A one-dimensional cluster A₂B₂ with contact forces

The real line holds two bosons A of mass 1 and two bosons B of mass 2. H = Σpᵢ²/2mᵢ + Σgᵢⱼδ(xᵢ − xⱼ) over six pairs (ħ = 1), where g(AA) = −1, g(AB) = −1 and g(BB) = 1. Is A₂B₂ stable, and where is the bottom E of its spectrum?

Decimal bounds, including those on the margin of stability, are rounded outwards (lower ones down, upper ones up). Percentages come from the printed bounds.

A pair of reduced mass μ has the cusp exp(−κ|x|), with κ = −μg: κ(AA) = 1 × 1/2 = 1/2, κ(AB) = 1 × 2/3 = 2/3 and κ(BB) = −1 × 1 = −1. So A₂ is bound at −½ × 1/2 × 1 = −1/4 and AB is bound at −½ × 2/3 × 1 = −1/3.

Hall–Post: the internal kinetic energy is the sum of the pairs' relative ones with weights (mᵢ + mⱼ)/6, and each weight divides that pair's energy. Dropping the BB repulsion leaves E ≥ −(1/4)/(1/3) − 4 × (1/3)/(1/2) = −41/12 ≥ −3.4167.

Barta: E is at least the least Hψ/ψ of any positive ψ. The product ψ of the six cusps cancels every δ, and decays in each gap at the rate a = Σκ of the pairs spanning it. With vᵢ = −∂ᵢ ln ψ/mᵢ, the four orderings up to reflection have
ordering | a | v | Hψ/ψ = −Σ½mv² | probability
AABB | 11/6, 8/3, 1/3 | −11/6, −5/6, 7/6, 1/6 | −121/72 − 25/72 − 49/36 − 1/36 = −41/12 | 55/731
ABAB | 11/6, 5/6, 1/3 | −11/6, 1/2, 1/2, 1/6 | −121/72 − 1/4 − 1/8 − 1/36 = −25/12 | 176/731
ABBA | 11/6, 5/6, 11/6 | −11/6, 1/2, −1/2, 11/6 | −121/72 − 1/4 − 1/4 − 121/72 = −139/36 | 16/731
BAAB | 1/3, 5/6, 1/3 | −1/6, −1/2, 1/2, 1/6 | −1/36 − 1/8 − 1/8 − 1/36 = −11/36 | 484/731
The least value, in ABBA, proves E ≥ −139/36 ≥ −3.8612. The probabilities go as 1/Πa, halved for ABBA and BAAB with no separate mirror image, and averaging gives E ≤ −3057/2924 ≤ −1.0454.

The v need not be a gradient. Squaring ∂ᵢ + mᵢvᵢ proves E ≥ −max Σ½mv² whenever the separation speeds of two neighbours, before and after their exchange, add up to at least −2g: 2 for AA, 2 for AB and −2 for BB. The optimum rounds to this, with v reversed and negated in mirror images.
ordering | v | Σ½mv²
AABB | −1.45, −0.45, 0.95, 0 | 2.055
ABAB | −1.68, −0.13, 0.47, 0.72 | 2.05695
ABBA | −1.25, 0.5, −0.5, 1.25 | 2.0625
BAAB | −0.95, −0.5, 0.5, 0.95 | 2.055
In AABB, for instance, AA has 2 × 1 = 2, AB has 1.4 + 0.6 = 2 with ABAB and BB has 2 × (−0.95) = −1.9. Hence E ≥ −2.0625.

For an upper bound, let the rate in a gap depend freely on the two groups that it separates: a = 1.6 for A–AB₂, 1.1 for B–A₂B, 2.5 for A₂–B₂ and 1.5 for AB–AB.
ordering | probability | v | Σ½mv² | contacts Σga
AABB | 0.2246 | −1.6, −0.9, 0.7, 0.55 | 2.478 | −1.6 − 2.5 + 1.1 = −3
ABAB | 0.3744 | −1.6, 0.05, 0.4, 0.55 | 1.665 | −1.6 − 1.5 − 1.1 = −4.2
ABBA | 0.1287 | −1.6, 0.05, −0.05, 1.6 | 2.565 | −1.6 + 1.5 − 1.6 = −1.7
BAAB | 0.2723 | −0.55, −0.4, 0.4, 0.55 | 0.7650 | −1.1 − 1.5 − 1.1 = −3.7
The unrounded entries give E ≤ −1.7542, and sums of 3, 8 and 24 such functions, with identical particles told apart and then symmetrized, give −1.8133, −1.8365 and −1.8410 (0.93 s).

Against E ≤ −1.8410, relative gaps are 86% for Hall–Post, 110% for Barta and 12% for the unrounded v, whose bound is −2.0571 (20 ms). Dropping the BB repulsion lowers that to −2.418. Uncertified, the optimum's multipliers (and the trial state) give probability 0.330 (0.384) to ABAB, 0.334 (0.259) to AABB and 0.145 (0.226) to BAAB, the trial state's three likeliest orderings, while ⟨δ⟩ is 0.83 (0.81) for AA, 0.83 (0.81) for AB and 0.05 (0.35) for BB.

The same bound on the fragments gives thresholds of at least −1.2223 for B + A₂B, at least −0.6724 for A + AB₂, −2/3 for AB + AB and −1/4 for A₂ + B₂. So A₂B₂ is stable, by at least 0.6187, or about 34% of |E|.